Whole electrons as constraints: the ketenyl radical (HCCO) as the C2–O bond stretches, (9e, 8o)

The model geometry is linear, with these bond lengths in Å: C1–C2 1.27; C2–O 1.18; C1–H 1.07. From there C2–O is set to r = 1.18, 2.4, 3 and 3.8 Å, the pieces moving rigidly. At each point H is the Coulomb Hamiltonian of 9 electrons in the 8 active orbitals of a ²B₁ CASSCF/cc-pVDZ solution, with 6 inner orbitals (6 a₁) kept full. This finite model is defined by its integrals in double precision, and its lower bounds say nothing about the continuum.

The active orbitals are rotated to diagonalize their Löwdin population on one side of the bond, A (C1, C2 and H), assigned to A if that exceeds ½, and made natural within each side. At 3.8 Å, A has orbitals 1, 2, 3, 4 and 5 of these (C2v labels):
1 (b₁): π(C1–C2); C2 2p 50%, C1 2p 50%
2 (b₂): π(C1–C2); C2 2p 50%, C1 2p 50%
3 (a₁): σ on C2; C2 2p 57%, C2 2s 41%
4 (b₁): π*(C1–C2); C 2p 100%
5 (b₂): π*(C1–C2); C 2p 100%
6 (b₂): O 2pπ
7 (b₁): O 2pπ
8 (a₁): O 2pσ

E(r) is H's lowest doublet eigenvalue, in millihartree (mEh) from −151.213 hartree, and the stretching energy is E(3.8 Å) − E(1.18 Å). Do the density-matrix lower bounds share out fractions of an electron, and what does it buy to forbid that?

Energy bounds are rounded outwards (lower ones down, upper ones up). The gaps and percentages that follow come from the printed numbers.

⟨H⟩ is linear in the one- and two-electron density matrices (the moments), so its minimum under conditions that every state obeys is a lower bound, here certified in interval arithmetic. The minimizing moments are called the optimum. With annihilators a, occupations n = a†a and their total N, ⟨B†B⟩ ≥ 0 for any linear combination B of monomials aa (D), a†a† (Q) or a†a (G). For aaa (T1) or a†aa (T2), the three-electron terms cancel in ⟨B†B + BB†⟩ ≥ 0. With S_z = S = 1/2, the sum rules are ⟨X(N↑ − 5)⟩ = ⟨X(N↓ − 4)⟩ = ⟨XS₊⟩ = 0 for X = 1 or a†a.

A count K, meaning a sum of occupations with integer coefficients, has integer eigenvalues, so ⟨(K − j)(K − j − 1)⟩ ≥ 0 for every whole j. This cut is linear in the moments. It says that if ⟨K⟩ has the fractional part f, then K's variance is at least f(1 − f), where G only asks for 0.

Full CI gives a numerically exact trial state Ψ, and a stretching energy of 208.392 mEh. Each lower bound below is followed by its gap to the trial energy, as a share of that. N_A counts the active electrons on A, and is listed by its mean and variance (rounded and uncertified). A ! marks a variance that no state could have.
r | E ≤ | N_A in Ψ | E ≥ by DQG | its N_A | E ≥ by DQG+T1+T2 | its N_A
1.18 Å | 0.106 | 4.934, 0.719 | −19.73 (9.5%) | 4.950, 0.681 | −0.713 (0.39%) | 4.936, 0.714
2.4 Å | 198.807 | 4.995, 0.062 | 177.9 (10%) | 4.983, 0.069 | 197.221 (0.76%) | 4.995, 0.062
3 Å | 207.470 | 5.001, 0.008 | 189.40 (8.7%) | 4.991, 0.011 | 206.053 (0.68%) | 5.001, 0.008
3.8 Å | 208.498 | 5.000, 0.000 | 191.13 (8.3%) | 4.992, 0.002 ! | 207.105 (0.67%) | 5.000, 0.000
So at 3.8 Å, DQG shares the charge between the sides as no state or mixture of states could.

At 3.8 Å, Ψ has the leading weights |22100211⟩ 0.884, |11111211⟩ 0.025, |20102211⟩ 0.023, |02120211⟩ 0.023 (digits are occupations), and the mean occupations 1.90, 1.90, 1.00, 0.10, 0.10, 2.00, 1.00, 1.00. The DQG optimum has 1.83, 1.83, 1.10, 0.11, 0.11, 2.00, 1.00, 1.01. A search over coefficients 0 and ±1 now adds, at first one at a time, cuts that are violated by over 0.001 (n with no arrow counts both spins). Each line describes the optimum under the cuts above it, only the first few are shown, and a sum marked ≈ was taken before rounding. From DQG, each line's cut is the best of up to six tried, except an opening one for N_A.

From DQG, where E ≥ 191.13:
K = N_A = n₁ + n₂ + n₃ + n₄ + n₅ has the mean 4.9915 and the variance 0.0017, below 0.9915×0.0085 = 0.0084 (in Ψ, 5.0001 and 0.0004). Imposing ⟨(K − 4)(K − 5)⟩ ≥ 0 gains next to nothing.
K = n₃↑ + n₄↑ + n₅↑ + n₈ − n₄↓ − n₅↓ has the mean 1.379 and the variance 0.172, below 0.379×0.621 = 0.235 (in Ψ, 1.333 and 0.258). Imposing ⟨(K − 1)(K − 2)⟩ ≥ 0 gives E ≥ 191.24, with 0.6% of the gap closed so far.
K = n₁ + n₄ − n₅↓ has the mean 1.890 and the variance 0.056, below 0.890×0.110 = 0.098 (in Ψ, 1.948 and 0.054). Imposing ⟨(K − 1)(K − 2)⟩ ≥ 0 gives E ≥ 191.65, with 3.0% of the gap closed so far.
K = n₃↑ + n₄↑ + n₅↑ + n₆ + n₇ − n₄↓ − n₅↓ has the mean 3.366 and the variance 0.175, below 0.366×0.634 = 0.232 (in Ψ, 3.333 and 0.258). Imposing ⟨(K − 3)(K − 4)⟩ ≥ 0 gives E ≥ 191.71, with 3.3% of the gap closed so far.

At 2.4 Å, the orbitals are 1 [π(C1–C2), b₂], 2 [π(C1–C2), b₁], 3 [σ on C2, a₁], 4 [π*(C1–C2), b₂], 5 [π*(C1–C2), b₁], 6 [O 2pπ, b₂], 7 [O 2pσ, a₁] and 8 [O 2pπ, b₁], with the first 5 on A. Ψ has the leading weights |22100211⟩ 0.834, |22000221⟩ 0.030, |22200201⟩ 0.024, |11111211⟩ 0.024, and the mean occupations 1.91, 1.90, 0.99, 0.10, 0.10, 2.00, 1.01, 1.00. The DQG optimum has 1.83, 1.82, 1.11, 0.11, 0.11, 1.91, 1.04, 1.07.

From DQG, where E ≥ 177.9:
K = n₃ + n₄↑ + n₇ has the mean 1.110 + 0.056 + 1.036 ≈ 2.202 and, from its terms' variances and covariances, the variance 0.145 + 0.053 + 0.098 + 2(−0.026 − 0.094 + 0.001) ≈ 0.059, below 0.202×0.798 = 0.161 (in Ψ, 2.047 and 0.046). Imposing ⟨(K − 2)(K − 3)⟩ ≥ 0 gives E ≥ 178.4, with 2.4% of the gap closed.
K = n₁ + n₂ + n₄ + n₅↓ has the mean 3.825 and the variance 0.072, below 0.825×0.175 = 0.144 (in Ψ, 3.954 and 0.047). Imposing ⟨(K − 3)(K − 4)⟩ ≥ 0 gives E ≥ 179.52, with 7.7% of the gap closed so far.
K = n₂ + n₅↓ + n₆ + n₈ has the mean 4.861 and the variance 0.068, below 0.861×0.139 = 0.120 (in Ψ, 4.951 and 0.048). Imposing ⟨(K − 4)(K − 5)⟩ ≥ 0 gives E ≥ 179.67, with 8.5% of the gap closed so far.
K = n₁ + n₂ + n₄↓ + n₅ has the mean 3.854 and the variance 0.088, below 0.854×0.146 = 0.125 (in Ψ, 3.954 and 0.047). Imposing ⟨(K − 3)(K − 4)⟩ ≥ 0 gives E ≥ 180.02, with 10% of the gap closed so far.
K = n₁ + n₄ + n₆ + n₈ has the mean 4.928 and the variance 0.029, below 0.928×0.072 = 0.067 (in Ψ, 5.000 and 0.006). Imposing ⟨(K − 4)(K − 5)⟩ ≥ 0 gives E ≥ 180.21, with 11% of the gap closed so far.

The lower bounds after up to 113 such cuts each (at most 12 a round), with the share of each gap that the cut for N_A alone closes, and that all of them close (– if the search found none violated by over 0.001 at the start, or there was no gap):
r | DQG and cuts | N_A alone | all cuts | DQG+T1+T2 and cuts | N_A alone | all cuts
1.18 Å | −18.60 (9.0%) | – | 5.7% | −0.713 (0.39%) | – | –
2.4 Å | 180.93 (8.6%) | – | 14% | 197.221 (0.76%) | – | –
3 Å | 191.11 (7.9%) | – | 9.5% | 206.053 (0.68%) | – | –
3.8 Å | 192.86 (7.5%) | 0.1% (E ≥ 191.15) | 10% | 207.105 (0.67%) | – | –

At 3.8 Å, DQG with cuts (62 s, the whole search included) is still looser than DQG+T1+T2 without (19 s). In this orbital space the stretching energy is at least 191.13 − 0.106 = 191.024 mEh by DQG, and at least 207.105 − 0.106 = 206.999 by DQG+T1+T2.